Extending a lower bound as orbitals are added: 6 electrons in 5 orbitals of thioacetaldehyde with its C2–H7 bond stretched to 2.70 Å

Thioacetaldehyde (C₂H₄S, SMILES CC=S, with its heavy atoms numbered from the left), with its C2–H7 bond stretched from 1.09 to 2.70 Å. Its heavy atoms lie in the xy plane. Bond lengths in Å: C2–S 1.61. We keep 6 electrons in 5 localized RHF/cc-pVDZ orbitals, and freeze the other 26. Filled in the mean field: 1 = σ(C2–H7), 2 = πz(C2–S), 3 = p(S). Empty: 4 = σ*(S–C2–H7), 5 = πz*(C2–S).

Let a_p and b_p remove an up and a down electron from orbital p, and E_pq = a_p†a_q + b_p†b_q. Then H = Σ h_pq E_pq + ½ Σ (pq|rs) (E_pq E_rs − δ_qr E_ps) is defined by these rounded integrals, with h_pq = h_qp and (pq|rs) = (qp|rs) = (rs|pq). Any others are set to zero. That can drop small repulsion integrals. With that and the rounding, this H is only a model of the active space. Energies are in millihartree.
h11 = −1614, h22 = −2042, h33 = −1976, h44 = −1610, h55 = −1790, h13 = −177, h14 = −256, h25 = −12, h34 = 54
(11|11) = 383, (11|22) = 235, (11|33) = 224, (11|44) = 376, (11|55) = 293, (22|22) = 415, (22|33) = 371, (22|44) = 283, (22|55) = 391, (33|33) = 421, (33|44) = 275, (33|55) = 329, (44|44) = 403, (44|55) = 351, (55|55) = 480
(12|12) = 5, (13|13) = 25, (14|14) = 150, (15|15) = 12, (23|23) = 18, (24|24) = 6, (25|25) = 105, (34|34) = 56, (35|35) = 9, (45|45) = 16
(11|14) = −14, (11|25) = 59, (11|34) = 65, (22|13) = 38, (22|14) = 81, (22|25) = −18, (22|34) = −34, (33|13) = 27, (33|14) = 56, (33|25) = −45, (33|34) = −64, (44|13) = 15, (44|14) = 26, (44|25) = 62, (44|34) = 54, (55|13) = 54, (55|14) = 127, (55|25) = 78, (55|34) = 15
(12|15) = 6, (12|23) = 3, (12|24) = 4, (12|35) = 3, (12|45) = 7, (13|14) = 56, (13|25) = 19, (14|25) = 41, (14|34) = −7, (15|23) = 4, (15|24) = 6, (15|35) = 4, (15|45) = 12, (23|24) = −4, (23|35) = −8, (23|45) = 8, (24|35) = 7, (24|45) = 5, (25|34) = 54, (35|45) = 2

We have numbered the empty orbitals roughly in order of falling occupation, from a preliminary diagonalization of the whole active space. We begin with orbitals 1 to 4, dropping every term of H that has another, and then bring back orbital 5. H, E₀, the operators and the sums over orbitals always refer to the orbitals kept so far.

E₀ is the lowest energy of this finite-basis H for 6 electrons with total spin 0. ⟨H⟩ is linear in the moments γ_pq = ⟨E_pq⟩ and Γ(pq|rs) = ⟨E_pq E_rs⟩ − δ_qr γ_ps, the spin-free one- and two-electron reduced density matrices (RDMs). As H is real, we can take the state to be real, with γ_pq = γ_qp and Γ(pq|rs) = Γ(rs|pq) = Γ(qp|sr). Minimizing ⟨H⟩ over all values of the moments that meet a chosen set of necessary conditions is a semidefinite program, and gives a lower bound (the variational 2-RDM method, or bootstrap).

Our operators are the excitations E_pq, the triplet excitations M_pq = √6 b_p†a_q, the singlet pairs S_pq = b_q a_p + b_p a_q, the triplet pairs T_pq = √6 a_q a_p, the hole pairs S† and T†, and c_p = √2 a_p and c†. The square roots only clear fractions. Averaging a state over all directions of its spin leaves γ and Γ unchanged, so we always do so, for trial states too. Then γ and Γ determine the averages of our operators' products. Normal ordering gives
⟨M_pq†M_rs⟩ = 3δ_pr γ_qs − Γ(qp|rs) − 2Γ(qs|rp)
⟨S_pq†S_rs⟩ = Γ(pr|qs) + Γ(ps|qr)
⟨T_pq†T_rs⟩ = Γ(pr|qs) − Γ(ps|qr)
For holes, add 2δ_pq w_rs + 2δ_rs w_pq − δ_ps w_rq − δ_rq w_ps to each Γ(pq|rs), where w = δ − γ.

The N-representability conditions that we impose are:
- Sum rules, two for the number of electrons and one for the total spin: Σ γ_pp = 6, Σ_r Γ(pq|rr) = 5γ_pq and Σ_r Γ(pr|rq) = −γ_pq.
- Box bounds: 0 ≤ γ_pp ≤ 2, 0 ≤ Γ(pp|qq) ≤ 4, and any other γ is within ±1 and Γ within ±2.
- ⟨A†A⟩ ≥ 0 for each single operator A above.
- The square O†O has ⟨O†O⟩ ≥ 0 for every real combination O of the operators in a chosen basis, so that their moment matrix ⟨A†B⟩ is positive semidefinite. It has a block for each type of operator, and the constant 1 counts as type E. Complete blocks give the P (S, T), Q (S†, T†) and G (E, M) conditions. With only two holes, as at the start, Q alone would already be exact.

This H is small enough to diagonalize, so we do that first. To make a trial state, we take the main kets of the exact lowest state, and optimize and round their amplitudes. This trial state, which we don't normalize, gives an upper bound. In its kets, pq creates the singlet pair a_p†b_q† + a_q†b_p†, and pp creates a_p†b_p†.
ψ = 100|11 22 33⟩ − 39|22 33 44⟩ − 6|13 22 44⟩ + 6|14 22 33⟩ − 5|11 22 34⟩ − 5|11 22 44⟩
Its energy is U ≈ −6882.983, and its correlation energy, counted from its first ket, is 62. The orbitals hold 1.73, 2.00, 1.99 and 0.29 electrons, each rounded separately. By the gap we mean U minus the lower bound, and by a gain or loss a rise or fall of the lower bound. We also solve with complete blocks beforehand, and use that bound and E₀ to judge our progress and decide when to stop.

We start with these operators in the basis:
Complete blocks: E, M
The bound is then −6891.15.

At each step we look for single operators or small groups that would rule out the current minimizer, and shortlist them, mainly by cheap estimates that use ψ. We try each candidate by solving again, and keep the one that raises the bound most per operator. Those that we show or work through are picked afterwards: the winner, and a sample that favours large gains and violations. Choices are made before rounding, and ties or very near ties are broken arbitrarily. Gains, losses and computed bounds follow from the rounded gaps, so a very small gain or loss shows as zero. Moments, matrix entries, weights and other diagnostics are each rounded from unrounded values, so they can disagree in the last digits, or show as zero when small. Numbers are computed in floating point unless they are called proved. Proved bounds are rounded outwards, and the windows between them come from the printed numbers, as do percentages. By the minimizer we mean the optimal moments, taken near their analytic centre if they aren't unique.

The dual solution is a certificate: it writes ⟨H⟩ as the bound plus nonnegative terms, such as weighted squares. A term's slack is its value in ψ, so the slacks add up to the gap and show where the bound, or ψ, falls short. In a tight certificate, an operator's square can therefore have a large weight only if the operator nearly annihilates ψ. A certificate's split into squares isn't unique, so squares that we quote in different places can come from different splits. If a square averages to −v at the minimizer, forcing it up to zero should raise the bound by about kv²/2, where k is its stiffness. A new operator often gains more than that, since it allows other squares too. One extra solve gives the stiffness of every square: 1/k = gᵀ(∇²Φ)⁻¹g, where g is the gradient of that average with respect to the independent moments, and Φ = −μ Σ log det is the interior-point solver's barrier, summed over the blocks and scalar inequalities, at the central path's point with μ = gap/200.

Step 1. The gap is 8.17. We try 22 candidates, and show 8.
Slack in each block or other part of the certificate, leaving out any that rounds to zero: single operators 0.3, E 5.7, M 2.2.
Terms with most slack, taking at most one from each block: the square of E34 + 0.83 E11 + 0.63 E44 − 1.43 + … with weight 92 has 4.6; the square of M34 + 0.32 M14 − 0.31 M44 + 0.26 M33 + … with weight 19 has 1.3.
(a) The minimizer has Γ(33|33) = 1.847 (1.97 in ψ), Γ(13|43) = −0.022 (0.005 in ψ; coefficient 0 in ⟨H⟩), γ11 = 1.723, γ33 = 1.923, γ44 = 0.356, Γ(11|44) = 0.165 and Γ(14|41) = −0.071. For O = S33† + 0.8 S14†,
⟨O†O⟩ = [4 − 4γ33 + 2Γ(33|33)] + 0.64[2 − γ11 − γ44 + Γ(11|44) + Γ(14|41)] + 3.2Γ(13|43) = 0.002 + 0.010 − 0.070 = −0.058, against 0.033 in ψ.
Adding S14† and S33† would give the enlarged matrix the lowest eigenvalue −0.037, whose eigenvector's square has stiffness 550, which suggests a gain of 0.38. They gain 0.59.
(b) The minimizer has Γ(11|11) = 1.651 (1.72 in ψ), Γ(14|14) = −0.642 and Γ(44|44) = 0.33. For O = S11† + 0.4 S44†,
⟨O†O⟩ = [4 − 4γ11 + 2Γ(11|11)] + 0.16[4 − 4γ44 + 2Γ(44|44)] + 1.6Γ(14|14) = 0.410 + 0.518 − 1.027 = −0.099, against less than 0.001 in ψ.
Adding S11† and S44† would give eigenvalue −0.085 and stiffness 620, so we expect 2.2. They gain 2.68.
(c) The minimizer has Γ(34|34) = −0.26 (−0.09 in ψ; coefficient 56 in ⟨H⟩, counting every term with this moment) and Γ(13|13) = −0.03 (0.03 in ψ; coefficient 25 in ⟨H⟩). For O = S11† + S33† + 0.5 S44†,
⟨O†O⟩ = [4 − 4γ11 + 2Γ(11|11)] + [4 − 4γ33 + 2Γ(33|33)] + 0.25[4 − 4γ44 + 2Γ(44|44)] + 4Γ(13|13) + 2Γ(14|14) + 2Γ(34|34) = 0.41 + 0.00 + 0.81 − 0.12 − 1.28 − 0.52 = −0.70, against 0.012 in ψ.
Adding S11†, S33† and S44† would give eigenvalue −0.31 and stiffness 110, so we expect 5.3. They gain 6.21.
Gains from other candidates: S11† and S33† → 0.14; S13† and S14† → 1.27; S14† and S22† → 0.07; S14†, S33† and S44† → 4.30; S33† and S44† → 3.44.
We keep S11†, S33† and S44†. To see why S11† and S44† go together, note that S11†|22 33 44⟩ = S44†|11 22 33⟩. These kets have amplitudes −39 and 100 in ψ, so they cancel in S11† + 0.39 S44†. Its square averages to 0 in ψ, against 0.52 for S11† alone. The new certificate has S44† in the square of S11† + 0.42 S44† + 0.32 S33†, with weight 57, and its cross terms with S44† supply 95 of the coefficient 150 of Γ(14|14) in ⟨H⟩.

Step 2. The gap is 1.957. We try 12 candidates, and show 9.
Terms with most slack: the square of M34 − 0.83 M31 + 0.53 M33 + 0.33 M14 + … with weight 34 has 0.8; the square of E11 + 0.94 E34 + 0.85 E44 − 2.24 + … with weight 36 has 0.7.
(a) The minimizer has Γ(12|12) = −0.024 (0.000 in ψ; coefficient 5 in ⟨H⟩), Γ(11|11) = 1.671 (1.72 in ψ), Γ(24|24) = −0.038 (0.00 in ψ; coefficient 6 in ⟨H⟩), γ11 = 1.709, γ22 = 1.995, γ44 = 0.35, Γ(14|14) = −0.644, Γ(22|22) = 1.991 and Γ(44|44) = 0.34. For O = S22† + 0.9 S11† + 0.4 S44†,
⟨O†O⟩ = [4 − 4γ22 + 2Γ(22|22)] + 0.81[4 − 4γ11 + 2Γ(11|11)] + 0.16[4 − 4γ44 + 2Γ(44|44)] + 3.6Γ(12|12) + 1.6Γ(24|24) + 1.44Γ(14|14) = 0.002 + 0.410 + 0.525 − 0.086 − 0.061 − 0.927 = −0.137, against 0.008 in ψ.
Adding S22† would give eigenvalue −0.080 and stiffness 150, so we expect 0.48. It gains 0.527.
(b) The minimizer has Γ(33|34) = −0.019 (−0.08 in ψ; coefficient −128 in ⟨H⟩), Γ(33|33) = 1.897 (1.97 in ψ), γ33 = 1.945, γ34 = −0.052, γ44 = 0.351, Γ(33|44) = 0.605 and Γ(34|43) = −0.284. For O = S33† − 0.9 S34†,
⟨O†O⟩ = [4 − 4γ33 + 2Γ(33|33)] + 0.81[2 − γ33 − γ44 + Γ(33|44) + Γ(34|43)] − 1.8[2Γ(33|34) − 2γ34] = 0.014 + 0.020 − 0.119 = −0.085, against 0.031 in ψ.
Adding S34† would give eigenvalue −0.076 and stiffness 410, so we expect 1.2. It gains 1.801.
(c) The minimizer has γ44 = 0.35 (0.29 in ψ) and γ34 = −0.052 (−0.075 in ψ; coefficient 108 in ⟨H⟩). For A = T13† and B = T14†,
⟨A†A⟩ = 6 − 3γ11 − 3γ33 + Γ(11|33) − Γ(13|31) = 0
⟨A†B⟩ = −3γ34 + Γ(11|34) − Γ(13|41) = −0.008, ⟨B†B⟩ = 6 − 3γ11 − 3γ44 + Γ(11|44) − Γ(14|41) = 0
So O = A + B has ⟨O†O⟩ = −0.016, against 0 in ψ.
Adding T13† and T14† would give eigenvalue −0.0079 and stiffness 8500, so we expect 0.27. They gain 0.388.
Gains from other candidates: S14† → 1.706; T12† and T23† → 0.068; T12†, T23† and T24† → 0.412; T12† and T24† → 0.017; T13†, T14† and T34† → 0.412; T14† and T34† → 0.068.
We keep S34†, which puts a singlet pair into p(S) and σ*(S–C2–H7). Since S34† puts an electron into the nearly full p(S), it nearly annihilates ψ, and its square averages to only 0.0085 there. The new certificate has S34† in the square of S33† − 0.98 S34† − 0.37 S11† − 0.04 S44†, with weight 83.

With 4 operators added, the gap is 0.156. We stop here, and accept this gap against the 0.026 that complete blocks would leave. We try removing each operator in turn, and drop E12, E22, E31 and M22, which add little. The gap is then 0.159.

The sum-of-squares certificate for the conditions that we chose, rounded to rational numbers and verified in exact arithmetic, proves E₀ ≥ −6883.143.

With the trial state, we have proved −6883.143 ≤ E₀ ≤ −6882.983, a window of 0.160, or 0.26% of ψ's correlation energy. Our earlier diagonalization gave E₀ ≈ −6883.010, so the lower bound is off by 0.133 and the upper by 0.027.

Now bring back orbital 5, πz*(C2–S). That can lower E₀, so the last lower bound need not hold.

As before, we first diagonalize H, solve with complete blocks, and make a trial state:
ψ = 100|11 22 33⟩ − 37|22 33 44⟩ − 15|11 33 55⟩ − 8|13 22 44⟩ − 6|11 22 44⟩ − 6|11 25 34⟩ + 6|33 44 55⟩ + 5|14 22 33⟩ + 4|11 25 33⟩ − 3|11 22 34⟩ + 3|11 34 55⟩ + 3|12 33 45⟩ + 2|11 25 44⟩ + 2|13 25 44⟩ − 2|14 25 33⟩
Its energy is U ≈ −6913.508, and its correlation energy, counted from its first ket, is 93. The orbitals hold 1.75, 1.93, 1.97, 0.29 and 0.07 electrons, each rounded separately.

With the basis that we have, the bound is −9614.

No operator in the basis acts on the new orbital yet. So for as long as box bounds account for over 30% of the gap, we try whole classes of operators that do, and keep the class that gains most per operator if it closes at least a fifth of the gap. The gap is 2700.
The off-diagonal moments that lower the minimizer's energy most, relative to ψ, are Γ(25|55) = −2 (−0.02 in ψ; coefficient 156 in ⟨H⟩), Γ(11|25) = −2 (0.10 in ψ; coefficient 118 in ⟨H⟩), Γ(25|44) = −2 (−0.02 in ψ; coefficient 124 in ⟨H⟩) and Γ(25|43) = −2 (0.03 in ψ; coefficient 108 in ⟨H⟩).
add | gain
E15, E25, E35, E45 | 1738
E15, E25, E35, E45, E51, E52, E53, E54, E55 | 2656
E51, E52, E53, E54 | 1466
M15, M25, M35, M45 | 1166
M15, M25, M35, M45, M51, M52, M53, M54, M55 | 2298
M51, M52, M53, M54 | 1087
S15, S25, S35, S45, S55 | 284
S15†, S25†, S35†, S45†, S55† | 370
T15, T25, T35, T45 | 13
T15†, T25†, T35†, T45† | 0
We keep E15, E25, E35 and E45.

The gap is 962.
Slack by part: box bounds 822, single operators 9, E 61, M 70.
Terms with most slack: 164(2 + Γ(25|55)) has 325; 105(2 + Γ(25|25)) has 180; 38(2 + Γ(13|25)) has 76.
Off the diagonal, the energy is lowered most by Γ(25|55) = −2 (−0.02 in ψ; coefficient 156 in ⟨H⟩), Γ(14|55) = −0.74 (0.00 in ψ; coefficient 254 in ⟨H⟩) and Γ(25|25) = −2 (−0.29 in ψ; coefficient 105 in ⟨H⟩).
add | gain
E51, E52, E53, E54 | 491
E51, E52, E53, E54, E55 | 918
M15, M25, M35, M45 | 204
M15, M25, M35, M45, M51, M52, M53, M54, M55 | 872
M51, M52, M53, M54 | 160
S15, S25, S35, S45, S55 | 299
S15†, S25†, S35†, S45†, S55† | 232
T15, T25, T35, T45 | 0
T15†, T25†, T35†, T45† | 6
We keep E51, E52, E53, E54 and E55.

Step 1. The gap is 43.7. We try 22 candidates, and show 8.
Terms with most slack: the square of E25 + 0.75 E14 + 0.6 E55 + 0.59 E34 + … with weight 78 has 20.
Off the diagonal, the energy is lowered most by Γ(13|25) = −0.68 (0.00 in ψ; coefficient 38 in ⟨H⟩), Γ(25|25) = −0.51 (−0.29 in ψ; coefficient 105 in ⟨H⟩) and Γ(14|14) = −0.69 (−0.62 in ψ; coefficient 150 in ⟨H⟩).
add | lowest eigenvector of the enlarged matrix | eigenvalue −v | eigenvector's square in ψ | k | kv²/2 | gain
E31 | 0.7 E31 + 0.7 E25 + 0.08 E52 − 0.06 E13 + … | −0.60 | 0.023 | 90 | 16 | 10.5
M15 | 0.7 M15 − 0.7 M32 + 0.08 M23 + 0.06 M24 + … | −1.3 | 0.04 | 16 | 14 | 9.6
M22 | 0.7 M31 + 0.5 M11 − 0.3 M22 − 0.2 M33 + … | −0.030 | 0.069 | 250 | 0.1 | 0.3
M25 | 0.7 M25 − 0.6 M31 − 0.1 M11 − 0.1 M13 + … | −0.78 | 0.15 | 22 | 6.7 | 10.3
M55 | 0.7 M11 + 0.7 M31 + 0.3 M55 − 0.1 M33 + … | −0.026 | 0.059 | 310 | 0.1 | 0.3
S22† | 0.7 S22† + 0.6 S11† + 0.3 S44† + 0.2 S33† + … | −0.38 | 0.062 | 15 | 1.1 | 1.0
S22†, S55† | 0.7 S22† + 0.5 S11† + 0.3 S55† + 0.3 S44† + … | −0.74 | 0.13 | 12 | 3.3 | 7.8
T12†, T35† | 0.7 T35† + 0.7 T12† | −0.58 | 0.046 | 39 | 6.6 | 6.2
We keep E31, which moves an electron from σ(C2–H7) to p(S). Since E31 puts an electron into the nearly full p(S), it nearly annihilates ψ, and its square averages to only 0.046 there. The new certificate has E31 in the square of E14 + 0.92 E25 + 0.91 E31 − 1 + …, with weight 15, and its cross terms with E31 supply 25 of the coefficient 38 of Γ(13|25) in ⟨H⟩.

Step 2. The gap is 33.2. We try 22 candidates, and show 12.
(a) The minimizer has Γ(25|25) = −0.55 (−0.29 in ψ; coefficient 105 in ⟨H⟩), Γ(22|55) = 0.17 (0.02 in ψ), γ22 = 1.87, γ55 = 0.15 and Γ(25|52) = 0.11. For O = M25 − 0.3 M52,
⟨O†O⟩ = [3γ55 − 2Γ(22|55) − Γ(25|52)] + 0.09[3γ22 − 2Γ(22|55) − Γ(25|52)] + 1.8Γ(25|25) = 0.00 + 0.46 − 0.99 = −0.53, against 0.14 in ψ.
Adding M25 and M52 would give eigenvalue −0.85 and stiffness 12, so we expect 4.3. They gain 11.3, and separately they gain 3.3 and 1.1.
(b) The minimizer has Γ(12|12) = −0.16 (0.00 in ψ; coefficient 5 in ⟨H⟩), Γ(15|15) = −0.37 (0.00 in ψ; coefficient 12 in ⟨H⟩), γ11 = 1.72, Γ(11|11) = 1.69, Γ(22|22) = 1.75 and Γ(55|55) = 0. For O = S22† + 0.6 S11† + 0.4 S55†,
⟨O†O⟩ = [4 − 4γ22 + 2Γ(22|22)] + 0.36[4 − 4γ11 + 2Γ(11|11)] + 0.16[4 − 4γ55 + 2Γ(55|55)] + 2.4Γ(12|12) + 1.6Γ(25|25) + 0.96Γ(15|15) = 0.02 + 0.18 + 0.54 − 0.38 − 0.88 − 0.36 = −0.88, against 0.41 in ψ.
Adding S22† and S55† would give eigenvalue −0.88 and stiffness 13, so we expect 5.0. They gain 9.5, and separately they gain 1.2 and 2.0.
Gains from other candidates: E12 → 2.2; M22 → 0.5; M25 → 3.3; M52 → 1.1; M53 → 0.5; S22 and S55 → 5.1; S13† → 1.1; S14† → 1.3; S22† → 1.2; S55† → 2.0.
We keep M25 and M52. Note that M25|11 33 55⟩ = −M52|11 22 33⟩. These kets have amplitudes −15 and 100 in ψ, so they cancel in M25 − 0.15 M52. Its square averages to 0.013 in ψ, against 0.14 for M25 alone. The new certificate has M52 in the square of M25 + 0.22 M33 − 0.18 M52 + 0.16 M34 + …, with weight 25, and its cross terms with M52 supply 27 of the coefficient 105 of Γ(25|25) in ⟨H⟩.

Step 3. The gap is 21.91. We try 22 candidates, and show 10.
Off the diagonal, the energy is lowered most by γ13 = 0.09 (0.05 in ψ; coefficient −354 in ⟨H⟩), Γ(25|34) = −0.31 (−0.20 in ψ; coefficient 108 in ⟨H⟩) and Γ(11|25) = 0.01 (0.10 in ψ; coefficient 118 in ⟨H⟩).
add | eigenvector | −v | in ψ | k | kv²/2 | gain
E12 | 0.5 E21 + 0.5 E12 + 0.5 E32 + 0.4 E45 + … | −0.11 | 0.044 | 250 | 1.5 | 3.60
M35 | 0.8 M35 + 0.6 M24 − 0.2 M42 − 0.2 M12 + … | −0.30 | 0.10 | 30 | 1.4 | 1.93
M35, M53 | 0.7 M35 + 0.6 M24 − 0.2 M53 − 0.2 M42 + … | −0.47 | 0.20 | 19 | 2.1 | 3.21
M51 | M24 + 0.1 M23 − 0.1 M42 − 0.07 M51 + … | −0.021 | 0.10 | 94 | 0.02 | 0.08
M53 | M24 + 0.2 M21 − 0.1 M12 − 0.1 M53 + … | −0.078 | 0.14 | 110 | 0.33 | 0.34
M54 | 0.9 M24 + 0.2 M23 − 0.2 M32 − 0.1 M54 + … | −0.012 | 0.11 | 61 | <0.01 | 0.05
S11, S44, S55 | 0.7 S55 + 0.6 S44 + 0.4 S11 | −0.55 | 0.15 | 8.6 | 1.3 | 0.97
S13† | 0.6 S13† + 0.5 S33† − 0.4 S34† − 0.3 S11† + … | −0.031 | 0.0079 | 630 | 0.30 | 0.62
S22† | 0.7 S22† + 0.6 S11† + 0.3 S44† + 0.3 S33† + … | −0.39 | 0.049 | 22 | 1.7 | 1.60
S22†, S55† | 0.6 S11† + 0.6 S22† + 0.3 S33† + 0.3 S44† + … | −0.73 | 0.14 | 15 | 4.0 | 4.15
We keep E12, which moves an electron from πz(C2–S) to σ(C2–H7).

Step 4. The gap is 18.31. We try 22 candidates, and show 8.
Terms with most slack: the square of E25 + 0.53 E55 + 0.52 E34 − 0.9 + … with weight 137 has 5.0; the square of M14 − 0.98 M25 − 0.98 M44 − 0.53 M31 + … with weight 7.4 has 1.2.
(a) The minimizer has Γ(15|15) = −0.43 (0.00 in ψ; coefficient 12 in ⟨H⟩), γ11 = 1.714, γ44 = 0.31, γ55 = 0.16, Γ(11|11) = 1.66, Γ(14|14) = −0.61, Γ(44|44) = 0.27, Γ(45|45) = −0.14 and Γ(55|55) = 0.03. For O = S11† + 0.4 S44† + 0.3 S55†,
⟨O†O⟩ = [4 − 4γ11 + 2Γ(11|11)] + 0.16[4 − 4γ44 + 2Γ(44|44)] + 0.09[4 − 4γ55 + 2Γ(55|55)] + 1.6Γ(14|14) + 1.2Γ(15|15) + 0.48Γ(45|45) = 0.46 + 0.53 + 0.31 − 0.98 − 0.52 − 0.07 = −0.27, against 0.35 in ψ.
Adding S55† would give eigenvalue −0.32 and stiffness 28, so we expect 1.4. It gains 2.58.
(b) The minimizer has Γ(35|35) = −0.30 (0.00 in ψ; coefficient 9 in ⟨H⟩), Γ(33|55) = 0.280 (0.12 in ψ), γ33 = 1.93, γ55 = 0.156 and Γ(35|53) = −0.10. For O = M35 − 0.2 M53,
⟨O†O⟩ = [3γ55 − 2Γ(33|55) − Γ(35|53)] + 0.04[3γ33 − 2Γ(33|55) − Γ(35|53)] + 1.2Γ(35|35) = 0.008 + 0.213 − 0.360 = −0.139, against 0.25 in ψ.
Adding M35 and M53 would give eigenvalue −0.42 and stiffness 22, so we expect 1.9. They gain 2.61, and separately they gain 1.53 and 0.26.
(c) The minimizer has Γ(12|12) = −0.11 (0.00 in ψ; coefficient 5 in ⟨H⟩), Γ(24|24) = −0.18 (0.00 in ψ; coefficient 6 in ⟨H⟩), Γ(22|22) = 1.84 (1.91 in ψ) and γ22 = 1.89. For O = S11† + S22† + 0.4 S44†,
⟨O†O⟩ = [4 − 4γ11 + 2Γ(11|11)] + [4 − 4γ22 + 2Γ(22|22)] + 0.16[4 − 4γ44 + 2Γ(44|44)] + 4Γ(12|12) + 1.6Γ(14|14) + 1.6Γ(24|24) = 0.46 + 0.12 + 0.53 − 0.44 − 0.98 − 0.29 = −0.60, against 0.10 in ψ.
Adding S22† would give eigenvalue −0.32 and stiffness 11, so we expect 0.56. It gains 1.11.
Gains from other candidates: M35 → 1.53; M51 → 0.06; S11, S44 and S55 → 1.47; S22† and S55† → 3.64; T14†, T25† and T34† → 0.70.
We keep S55†, which puts a singlet pair into πz*(C2–S).

Step 5. The gap is 15.73. We try 22 candidates, and show 6.
Slack by part: single operators 0.6, E 11.6, M 2.7, S† 0.8.
Off the diagonal, the energy is lowered most by Γ(25|34) = −0.31 (−0.20 in ψ; coefficient 108 in ⟨H⟩), Γ(11|25) = 0.02 (0.10 in ψ; coefficient 118 in ⟨H⟩) and Γ(13|41) = −0.03 (0.05 in ψ; coefficient 112 in ⟨H⟩).
add | eigenvector | −v | in ψ | k | kv²/2 | gain
M22 | 0.8 M25 + 0.5 M22 + 0.2 M34 − 0.1 M52 + … | −0.062 | 0.016 | 250 | 0.48 | 0.97
M35 | 0.8 M35 + 0.6 M24 + 0.2 M23 − 0.1 M42 + … | −0.26 | 0.079 | 28 | 0.95 | 1.20
M55 | 0.9 M25 − 0.4 M55 − 0.2 M11 − 0.1 M33 + … | −0.057 | 0.015 | 270 | 0.44 | 0.97
S14, S44, S55 | 0.7 S55 + 0.6 S14 + 0.3 S44 | −0.20 | 0.091 | 33 | 0.66 | 0.71
S14, S55 | 0.7 S14 + 0.7 S55 | −0.13 | 0.070 | 22 | 0.19 | 0.38
S22† | 0.7 S22† + 0.6 S11† + 0.3 S44† + 0.2 S33† + … | −0.44 | 0.023 | 8.7 | 0.84 | 1.06
We keep M35, which moves an electron from πz*(C2–S) to p(S) and flips its spin. Note that M35|11 25 34⟩ = −M42|11 22 33⟩. These kets have amplitudes −6 and 100 in ψ, so they cancel in M35 − 0.06 M42. Its square averages to 0.0084 in ψ, against 0.026 for M35 alone. The new certificate has M35 in the square of M35 + 0.31 M32 + 0.23 M24 − 0.12 M42 + …, with weight 13, and its cross terms with M35 supply −17 of the coefficient −90 of Γ(25|33) in ⟨H⟩.

Step 6. The gap is 14.53. We try 22 candidates, and show 10.
(a) The minimizer has Γ(22|55) = 0.114 (0.02 in ψ), γ25 = −0.003 (0.04 in ψ; coefficient −24 in ⟨H⟩), γ22 = 1.899, γ55 = 0.136, Γ(22|22) = 1.854, Γ(22|25) = 0.043, Γ(25|25) = −0.301 and Γ(25|52) = 0.008. For O = M25 + 0.6 M22 − 0.15 M52,
⟨O†O⟩ = [3γ55 − 2Γ(22|55) − Γ(25|52)] + 0.36[3γ22 − 3Γ(22|22)] + 0.0225[3γ22 − 2Γ(22|55) − Γ(25|52)] + 1.2[3γ25 − 3Γ(22|25)] + 0.9Γ(25|25) + 0.54Γ(22|25) = 0.172 + 0.049 + 0.123 − 0.166 − 0.271 + 0.023 = −0.070, against 0.013 in ψ.
Adding M22 would give eigenvalue −0.087 and stiffness 160, so we expect 0.61. It gains 1.49.
(b) The minimizer has Γ(25|55) = −0.062 (−0.02 in ψ; coefficient 156 in ⟨H⟩) and Γ(55|55) = 0.048. For O = M25 − 0.5 M55 − 0.1 M52,
⟨O†O⟩ = [3γ55 − 2Γ(22|55) − Γ(25|52)] + 0.25[3γ55 − 3Γ(55|55)] + 0.01[3γ22 − 2Γ(22|55) − Γ(25|52)] + 3Γ(25|55) + 0.6Γ(25|25) + 0.1[3γ25 − 3Γ(25|55)] = 0.172 + 0.066 + 0.055 − 0.186 − 0.181 + 0.018 = −0.056, against 0.015 in ψ.
Adding M55 would give eigenvalue −0.082 and stiffness 170, so we expect 0.57. It gains 1.49.
(c) The minimizer has Γ(22|33) = 3.68 (3.81 in ψ) and Γ(23|32) = −1.83 (−1.91 in ψ; coefficient 18 in ⟨H⟩). For A = T23† and B = T45†,
⟨A†A⟩ = 6 − 3γ22 − 3γ33 + Γ(22|33) − Γ(23|32) = 0
⟨A†B⟩ = Γ(24|35) − Γ(25|34) = 0.37, ⟨B†B⟩ = 6 − 3γ44 − 3γ55 + Γ(44|55) − Γ(45|54) = 4.78
So O = A − 0.1B has ⟨O†O⟩ = −0.026, against 0.016 in ψ.
Adding T23† and T45† would give eigenvalue −0.028 and stiffness 760, so we expect 0.30. They gain 0.34.
Gains from other candidates: M15 → 0.29; M51 → 0.28; M54 → 0.06; S14 and S55 → 0.74; S14† → 1.08; S22† → 0.84; T23†, T35† and T45† → 0.85.
We keep M22, which flips the spin in πz(C2–S). The new certificate has M22 in the square of M25 + 0.55 M34 + 0.36 M22 + 0.28 M33 + …, with weight 28.

Step 7. The gap is 13.04. We try 22 candidates.
Terms with most slack: the square of E25 + 0.6 E34 + 0.58 E14 − 0.98 + … with weight 111 has 3.3; the square of M14 − 0.85 M44 − 0.79 M31 − 0.56 M25 + … with weight 8.9 has 1.2.
As a check, we then solve for each operator not yet in block M, with these gains: M15 → 0.08; M45 → 0.16; M51 → 0.37; M53 → 0.27; M54 → 0.11; M55 → 0.00.
And for each not yet in block S†: S12† → 0.00; S13† → 0.97; S14† → 1.21; S15† → 0.00; S22† → 0.87; S23† → 0.00; S24† → 0.00; S25† → 0.18; S35† → 0.00; S45† → 0.00.
The best of these is also the best of our candidates. We keep S14†, which puts a singlet pair into σ(C2–H7) and σ*(S–C2–H7).

Step 8. The gap is 11.83. We try 22 candidates, and show 10.
add | eigenvector | −v | in ψ | k | kv²/2 | gain
M15 | 0.6 M35 + 0.4 M21 + 0.4 M15 + 0.4 M32 + … | −0.021 | 0.066 | 52 | 0.01 | 0.08
M15, M51, M53 | 0.6 M35 + 0.6 M24 + 0.5 M15 − 0.1 M42 + … | −0.12 | 0.10 | 34 | 0.24 | 0.88
M15, M53, M54 | 0.8 M15 + 0.4 M24 − 0.3 M54 + 0.2 M21 + … | −0.12 | 0.13 | 28 | 0.20 | 0.54
M51, M53 | 0.7 M24 + 0.6 M35 + 0.2 M23 − 0.1 M42 + … | −0.072 | 0.066 | 200 | 0.52 | 0.68
S14, S22, S55 | 0.7 S55 + 0.7 S14 + 0.1 S22 | −0.18 | 0.026 | 44 | 0.71 | 0.74
S14, S55 | 0.8 S14 + 0.7 S55 | −0.15 | 0.068 | 45 | 0.51 | 0.49
S13† | 0.7 S13† + 0.5 S14† + 0.4 S33† − 0.3 S34† + … | −0.058 | 0.030 | 300 | 0.50 | 1.19
S22† | 0.7 S22† + 0.6 S11† + 0.3 S44† + 0.2 S33† + … | −0.28 | 0.017 | 16 | 0.63 | 1.13
T23†, T35†, T45† | T23† + 0.2 T35† − 0.07 T45† | −0.034 | 0.0020 | 1100 | 0.64 | 0.73
T23†, T45† | T23† − 0.07 T45† | −0.026 | 0.0091 | 1000 | 0.34 | 0.36
We keep S13†, which puts a singlet pair into σ(C2–H7) and p(S). The new certificate has S13† in the square of S14† − 0.68 S34† − 0.62 S11† + 0.58 S13† + …, with weight 29, and its cross terms with S13† supply 34 of the coefficient 130 of Γ(11|34) in ⟨H⟩.

In tables, O combines the new operators, and perhaps some already in the basis, so that its square has a negative average at the minimizer.

Steps 9 to 11, showing only what we keep:
step | gap | add | O | ⟨O†O⟩ | in ψ | gain
9 | 10.64 | S22† | S11† + 0.9 S22† + 0.4 S44† | −0.35 | 0.079 | 1.11
10 | 9.53 | T23†, T35†, T45† | T23† + 0.2 T35† − 0.1 T45† | −0.025 | 0.0084 | 0.87
11 | 8.66 | M45 | M24 + M35 − 0.7 M45 + 0.6 M23 − 0.1 M42 | −0.10 | 0.13 | 0.29

With 23 operators added, the gap is 8.37. We stop here to keep the program small. We try removing each operator in turn, and drop E42, E53, M21 and M32, which add little. The gap is then 8.54.

The sum-of-squares certificate for the conditions that we chose, rounded to rational numbers and verified in exact arithmetic, proves E₀ ≥ −6922.06. These are some of its main squares:
weight | operator | slack
159 | E25 + 0.39 E34 + 0.3 E44 − 0.38 + … | 1.3
121 | E14 − 0.4 E11 + 0.36 E41 + 0.59 + … | 1.0
72 | E44 + 0.99 E11 + 0.51 E34 − 2.55 + … | 1.0
36 | M25 + 0.42 M22 + 0.39 M33 + 0.35 M34 + … | 0.6
32 | S11† − 0.7 S14† + 0.42 S34† + 0.38 S44† + … | 0.4
Note that E14|22 33 44⟩ = E41|11 22 33⟩. These kets have amplitudes −37 and 100 in ψ, so they cancel in E14 + 0.37 E41. Its square averages to 0.033 in ψ, against 0.26 for E14 alone.

With the trial state, we have proved −6922.06 ≤ E₀ ≤ −6913.50, a window of 8.56, or 9.2% of ψ's correlation energy. Our earlier diagonalization gave E₀ ≈ −6914.51, so the lower bound is off by 7.55 and the upper by 1.01.

Here is a summary, with the gaps that complete blocks would leave, alone and with the T1 and T2 conditions (⟨O†O + OO†⟩ ≥ 0 for every cubic O):
orbitals | operators kept | gap | with P, Q and G | with T1 and T2 too
4 | 33 | 0.159 | 0.026 | 0.026
5 | 52 | 8.54 | 4.30 | 1.096